Sums of squares for the cluster chain in a symmetry-breaking field

Each site n ∈ ℤ has a spin ½, with Pauli matrices Xₙ, Yₙ, Zₙ, and

H = Σₙ [−XₙZₙ₊₁Xₙ₊₂ − 2 Xₙ − Zₙ].

Bound the ground-state energy per site, e, by writing H as a constant plus squares.

Bounds are rounded outwards (lower ones down, upper ones up), but values after ≈ are rounded to the nearest. Gaps come from the printed numbers.

Term by term, e ≥ −4. Anticommuting terms do better: (−X₁Z₂X₃ − 2X₂)² = 5, which leaves −Z₁, so e ≥ −1 − √5 ≥ −3.237.

A square A†A has a nonnegative mean, and a Pauli string's lies in [−1, 1]. Write ≃ for equality once summed over translates.
A = 3 − 2X₂ − Z₂ − X₁Z₂X₃ has A†A = 15 − 12X₂ − 6Z₂ + 2X₁X₃ − 6X₁Z₂X₃ ≃ 15 − 12X₁ − 6Z₁ + 2X₁X₃ − 6X₁Z₂X₃.
The summand of H is then ≃ (1/6) A†A − 5/2 − (1/3) X₁X₃, so e ≥ −5/2 − 1/3 = −17/6 ≈ −2.8333.

A better choice:
B = 3X₃ + iY₃ + 3iX₁Y₂ − 4X₁Z₂ has B†B = 35 − 24X₂ − 6Z₃ + 6X₁Y₂Y₃ − 24X₁Z₂X₃ ≃ 35 − 24X₁ − 6Z₁ + 6X₁Y₂Y₃ − 24X₁Z₂X₃.
C = 3X₃ + 5iY₃ − 4Z₃ − iX₁Y₂ has C†C = 51 − 40X₃ − 30Z₃ − 10X₁Y₂Y₃ ≃ 51 − 40X₁ − 30Z₁ − 10X₁Y₂Y₃.
The summand of H is then ≃ (1/24) B†B + (1/40) C†C − 41/15, so e ≥ −41/15 ≈ −2.7333.

Matrix-product states of bond dimension χ give e ≤ −2.674534 (χ = 2) and −2.674601 (χ = 4 to 32). From its unrounded means, the best has ⟨B†B⟩ = 0.76 and ⟨C†C⟩ = 1.08. With their weights these contribute 0.0317 + 0.0270 = 0.0587, which up to rounding is its excess over −41/15. The best product state found has −2.607790, which puts the correlation energy at about 0.066811. Gaps to −2.674601 below are fractions of that.

A semidefinite program finds the best squares built from all strings, of limited length, in a window of sites, with leftover terms of H bounded by their size:

most factors | most sites spanned | window | strings | e ≥ | gap | time
1 | 1 | 4 | 13 | −3.237 | 842% | 0.02 s
1 | 1 | 12 | 37 | −3.237 | 842% | 0.03 s
2 | 2 | 4 | 40 | −2.6763 | 2.5% | 0.03 s
2 | 2 | 10 | 112 | −2.674670 | 0.10% | 0.4 s
2 | 3 | 6 | 100 | −2.674657 | 0.084% | 0.3 s
3 | 3 | 4 | 112 | −2.6763 | 2.5% | 0.2 s
3 | 3 | 6 | 208 | −2.674657 | 0.084% | 3 s
2 | 3 | 10 | 184 | −2.674604 | 0.0045% | 3 s

So −2.674604 ≤ e ≤ −2.674601. The lower bound comes from the row (2, 3, 10), by a separate certificate that is not printed.

uncertified mean | best row's optimum | trial state
XₙZₙ₊₁Xₙ₊₂ | 0.513 | 0.513
Xₙ | 0.824 | 0.824
Zₙ | 0.513 | 0.513
XₙYₙ₊₁Yₙ₊₂ | 0.156 | 0.156